A Jastrow factor for the transverse-field Ising model on a hexagon

Each site has a spin ½ with Pauli matrices X, Y, Z, and a string is a product of these. Enclose the lowest eigenvalue E₀ of
  H = Z₁Z₂ + Z₁Z₆ + Z₂Z₃ + Z₃Z₄ + 2Z₄Z₅ + 2Z₅Z₆ − 4X₁ − 3X₂ − 4X₃ − 2X₄ − 4X₅ − 2X₆

Bounds are rounded outwards (lower ones down, upper ones up). Percentages come from the rounded numbers as printed.

Call a bond broken if its ZZ term is positive, and let ψ be the product of a factor x for each broken bond. No off-diagonal element of H is positive, so the least value of Hψ/ψ is a lower bound (Barta). Flipping a spin multiplies ψ by x for each of its bonds that breaks, and by 1/x for each that heals. Divide the size of each ZZ coupling into shares for its first and second site. Then Hψ/ψ is a sum over sites of a field term, the coefficient of X times those factors, and a bond term, the shares of the broken bonds minus those of the others. Each site can be minimized separately. Take
bond | x | shares of its two sites
1–2 | 6/7 | 1/2, 1/2
1–6 | 6/7 | 3/4, 1/4
2–3 | 6/7 | 1/2, 1/2
3–4 | 6/7 | 3/4, 1/4
4–5 | 3/4 | 3/4, 5/4
5–6 | 3/4 | 5/4, 3/4
Each line names a site's bonds, and gives its field term plus its bond term for every pattern, in binary order with 1 for broken (00, 01, 10, 11 for two bonds):
  sites 1 (1–2, 1–6) and 3 (2–3, 3–4), x = (6/7, 6/7), shares (1/2, 3/4): −144/49 − 5/4, −4 + 1/4, −4 − 1/4, −49/9 + 5/4; least −17/4
  site 2 (1–2, 2–3), x = (6/7, 6/7), shares (1/2, 1/2): −108/49 − 1, −3, −3, −49/12 + 1; least −157/49
  sites 4 (3–4, 4–5) and 6 (1–6, 5–6), x = (6/7, 3/4), shares (1/4, 3/4): −9/7 − 1, −16/7 + 1/2, −7/4 − 1/2, −28/9 + 1; least −16/7
  site 5 (4–5, 5–6), x = (3/4, 3/4), shares (5/4, 5/4): −9/4 − 5/2, −4, −4, −64/9 + 5/2; least −19/4
So E₀ ≥ −17/4 − 157/49 − 17/4 − 16/7 − 19/4 − 16/7 = −4121/196 ≥ −21.0256.

For an upper bound, take these blocks side by side (unnormalized, with Z = 1 on ↑):
  5|↑↑↑⟩ + 6|↑↑↓⟩ + 7|↑↓↑⟩ + 6|↑↓↓⟩ + 6|↓↑↑⟩ + 7|↓↑↓⟩ + 6|↓↓↑⟩ + 5|↓↓↓⟩ on sites 1, 2 and 3, with ⟨X₁⟩ = ⟨X₃⟩ = 72/73, ⟨Z₁⟩ = ⟨Z₃⟩ = 0, ⟨X₂⟩ = 71/73, ⟨Z₁Z₂⟩ = ⟨Z₂Z₃⟩ = −12/73
  3|↑↑↑⟩ + 4|↑↑↓⟩ + 6|↑↓↑⟩ + 4|↑↓↓⟩ + 4|↓↑↑⟩ + 6|↓↑↓⟩ + 4|↓↓↑⟩ + 3|↓↓↓⟩ on sites 4, 5 and 6, with ⟨X₄⟩ = ⟨X₆⟩ = 72/77, ⟨Z₄⟩ = ⟨Z₆⟩ = 0, ⟨X₅⟩ = 68/77, ⟨Z₄Z₅⟩ = ⟨Z₅Z₆⟩ = −27/77
A term's mean is the product of its parts' means in the blocks. This gives ⟨H⟩ = −12/73 − 12/73 + 2·(−27/77) + 2·(−27/77) − 4·(72/73) − 3·(71/73) − 4·(72/73) − 2·(72/77) − 4·(68/77) − 2·(72/77) ≤ −19.8123.

Hence −21.0256 ≤ E₀ ≤ −19.8123, a gap of 6.1% of the trial energy's depth below the spectrum's mean (at 0). Numerically (uncertified) E₀ ≈ −20.0008, so the lower bound has 84% of the slack.